³¹P in the s1/2–d3/2–f7/2 shell model with a surface delta force, spin 1/2

³¹P is modelled as one proton and two neutrons outside an inert ²⁸Si core, in the finite basis of the orbits 1s1/2, 0d3/2 and 0f7/2 at ε = 0, 1.3 and 3.6 MeV. They interact only through the surface delta force −4πA δ(Ω₁₂), with all radial integrals set to 1 and A = 1.2 MeV for pairs of isospin 0 and 0.7 MeV for isospin 1. Bound E, the lowest of the 14 levels with spin I = 1/2 and either parity.

Bounds are rounded outwards (lower ones down, upper ones up). Gaps come from the printed numbers.

Some diagonal elements of the interaction V, in MeV:
s1/2–s1/2, J = 0, 1: −0.70, −1.20
s1/2–d3/2, J = 1, 2: −2.40, −1.44 (T = 0) and 0, −0.56 (T = 1)
d3/2–d3/2, J = 0…3: −1.40, −1.44, −0.28, −1.44
Between J = 0 pairs in s1/2, d3/2, f7/2, V ≈ [−0.70, −0.99, −1.40; −0.99, −1.40, −1.98; −1.40, −1.98, −2.80].

Average over all determinants of protons (s1/2)¹, neutrons (s1/2)². Pair counts times means of the unrounded V, isospin 0 then 1, are 1.5·(−1.200) + 1.5·(−0.700) for s1/2–s1/2. With Σε = 0, this centroid, taken without regard to spin, is −2.85.

H is the sum over 3 pairs of V + (ε₁ + ε₂)/2, whose lowest eigenvalues, with their (J, T), are at least −3.839 (1⁺, 0), −2.925 (0⁺, 1), −1.665 (2⁻, 0) and −1.539 (1⁺, 0). So E ≥ 3·(−3.839) ≥ −11.52.

Minimizing ⟨H⟩ over two-body density matrices that obey necessary conditions gives a lower bound. Coupled to good angular momentum, the matrix has 47 entries, with ⟨I²⟩ = 3/4 and ⟨T²⟩ ≥ 3/4. D, Q and G require ⟨O†O⟩ ≥ 0 for O = aa, a†a† and a†a, and T1 and T2 require ⟨O†O + OO†⟩ ≥ 0 for a†a†a† and a†a†a, in blocks labelled by the rank, parity and isospin of O. Where a row's optimum clearly violates a block not yet imposed, one is named.
conditions | blocks, largest size | E ≥ | gap | violated eigenvalue | time
D | 18, 4 | −8.58 | 88% | G(1⁺, 0): −0.18 | 30 ms
DQ | 36, 4 | −8.58 | 88% | G(1⁺, 0): −0.18 | 50 ms
DG | 42, 5 | −7.18 | 42% | T2(3/2⁺, 1/2): −0.096 | 70 ms
DQG | 60, 5 | −7.18 | 42% | T2(3/2⁺, 1/2): −0.096 | 80 ms
+T1 | 93, 13 | −7.18 | 42% | T2(3/2⁺, 1/2): −0.096 | 0.2 s
+T2 | 132, 38 | −6.86 | 31% | – | 0.7 s
From above, diagonalization in the better parity sector (84 states, 20 ms) gives −5.90. So −6.86 ≤ E ≤ −5.90 MeV, with the lower bound from the +T2 row, whose own certificate isn't printed. Gaps to that upper bound are shares of 3.05 MeV, the trial state's gain below the centroid.

In the trial state, the DQG certificate's squares make up its gap of 1.28 MeV (G 83%, D 17%). Of its 24 G blocks, these matter most. Listed, from unrounded values, are the lowest eigenvalue at the DQ optimum, the MeV lost if the block is dropped, its squares' value in the trial state, and the main transitions in its leading square.
block | eigenvalue | loss | value | transitions
(1⁺, 0) | −0.18 | 1.0 | 0.59 | 82% f7/2→f7/2, 9% d3/2→s1/2, 6% s1/2→s1/2
(3⁻, 0) | −0.03 | 0.14 | 0.28 | 80% f7/2→s1/2, 10% s1/2→f7/2, 7% f7/2→d3/2
(1⁺, 1) | −0.01 | 0.015 | 0.18 | 53% d3/2→s1/2, 23% s1/2→d3/2, 20% s1/2→s1/2

The orbits' occupations (uncertified), and the number of pairs in the fullest J = 0 isotriplet:
optimum | s1/2 | d3/2 | f7/2 | pairs
DQ | 1.24 | 1.10 | 0.66 | 1.50
DQG | 1.23 | 1.24 | 0.53 | 0.87
+T1 | 1.23 | 1.24 | 0.53 | 0.87
+T2 | 1.31 | 1.20 | 0.49 | 0.92
diagonalization | 1.75 | 0.85 | 0.40 | 0.98

With ⟨H⟩ ≤ −5.9 added, the last rung proves that the lowest state has, on average, 0.49 to 2.40 nucleons in s1/2, 0.23 to 2.07 in d3/2 and 0.05 to 1.26 in f7/2. So s1/2 holds at least 0.60 fewer than the 3 of simple filling.